One biased qubit and one mode with anisotropic coupling

With Pauli matrices X, Y, Z and an untruncated oscillator a, in units of a's quantum,
H = 0.1X + 0.5Z + a†a + [(0.6X + 0.3iY)a† + h.c.].
Bound the ground energy E from below, by sums of squares and by constraints on the ground state's moments.

Bounds are rounded outwards (lower ones down, upper ones up). Gaps and percentages come from the printed numbers, unless stated otherwise.

H is real. A Ritz state with up to 8 quanta gives E ≤ −0.86956798, which is S ≈ 0.360 below the uncoupled level at −0.510. Dropping the square A†A with A = 0.6X + 0.3iY + a leaves −0.45 + 0.1X + 0.86Z, so E ≥ −1.3158, a gap of 1.2 S.

Any other squares A†A may be dropped too, if what remains acts on the qubit alone. Letting A combine a, a† and qubit operators of the same symmetry gives −0.9313, closing 86% of that gap. Further terms in A, the best pair first, with the runners-up in brackets:
Za and Za†: −0.8720, 99% closed (in their place, the pair with Xa would reach about −0.9310 and that with iYa −0.9313).

Pruned and rounded, such a certificate is H = R + Σ Qᵢⱼvᵢ†vⱼ, with Q positive semidefinite and given by its lower triangle:
v = (X, iY, Z, a, a†, Za, Za†),
Q = [0.39; −0.3, 0.39; −0.05, 0.05, 0.02; 0.19, 0.02, 0.02, 0.46; 0.12, −0.13, −0.02, 0, 0.06; 0.03, 0.17, −0.02, 0.05, 0, 0.43; −0.12, 0.12, 0.02, 0, −0.05, 0, 0.05].
Expanding reproduces H's terms with oscillators, here up to adjoints:
Xa: 0.19 + 0.12 + 0.17 + 0.12 = 0.6
iYa: −0.03 − 0.12 − 0.02 − 0.13 = −0.3
a†a: 0.46 + 0.06 + 0.43 + 0.05 = 1
a: −0.02 + 0.02 = 0
Za: 0.02 − 0.02 = 0
Za†a: 2·0.05 − 2·0.05 = 0
What remains is R = −0.91, so E ≥ −0.91. This short version closes 91% of the first gap.

Allowing every A that is linear in the oscillator is the same as minimizing ⟨H⟩ over moments of degree 2 with all ⟨A†A⟩ ≥ 0, and gives −0.8711. An eigenstate also has ⟨[H, O]⟩ = 0, which that optimum violates. For example, with shares from unrounded bounds:
[H, Xa] = −0.6 + 0.3Z − Xa + iYa − 0.6(Za² − Za†a) has the mean 0.019. Imposed alone, it closes 10% of what is left.
[H, iYa] = 0.3 − 0.6Z + Xa − iYa − 0.2Za − 1.2(Za² + Za†a) has the mean 0.019. Imposed alone, it closes 4.8% of what is left.
[H, Za] = −0.3X − 0.6iY − 0.2iYa − Za + 0.6(Xa² − Xa†a) − 1.2i(Ya² + Ya†a) has the mean 0.0039. Imposed alone, it closes under 1% of what is left.
A ground state has ⟨O†[H, O]⟩ ≥ 0 as well, since O cannot lower its energy. One case limits the fourth moment:
O = a²: ⟨1.2Xa†²a + 0.6iYa†²a + 2a†²a²⟩ ≤ 0.

In the table O runs over the products whose commutator fits the degree, and ⟨Oᵢ†[H, Oⱼ]⟩ is a positive matrix.
constraints | moments | lower bound | gap/S | time
degree 2: squares | 13 | −0.8711 | 0.0043 | 20 ms
and [H, O] | 13 | −0.87047 | 0.0025 | 10 ms
and O†[H, O] | 13 | −0.87047 | 0.0025 | 20 ms
degree 4: squares alone | 32 | −0.8711 | 0.0043 | 30 ms
and O†[H, O] for O = a² | 32 | −0.8695743 | 1.8e-5 | 20 ms
and [H, O] | 32 | −0.8695724 | 1.2e-5 | 20 ms
and O†[H, O] | 32 | −0.86956800 | 5.6e-8 | 30 ms
Squares of degree 4 alone gain nothing, as their quartic terms cannot cancel. The solver's residuals are bounded with the ground state's ‖aᵏψ‖ ≤ 0.9ᵏ, which follows from taking those powers for O. Maximizing ⟨H⟩ under the last row's constraints gives E ≤ −0.8695679 with no trial state.

With ⟨H⟩ held below the Ritz bound, the sixth row encloses these moments of the equal mixture of ground states:
moment | first row's optimum (uncertified) | proved
⟨X⟩ | −0.212 | [−0.2144, −0.2143]
⟨Z⟩ | −0.709 | [−0.7117, −0.7116]
⟨Xa⟩ | −0.407 | [−0.3989, −0.3988]
⟨iYa⟩ | 0.291 | [0.2927, 0.2928]
⟨a²⟩ | 0.157 | [0.1514, 0.1515]
⟨a†a⟩ | 0.168 | [0.1619, 0.1620]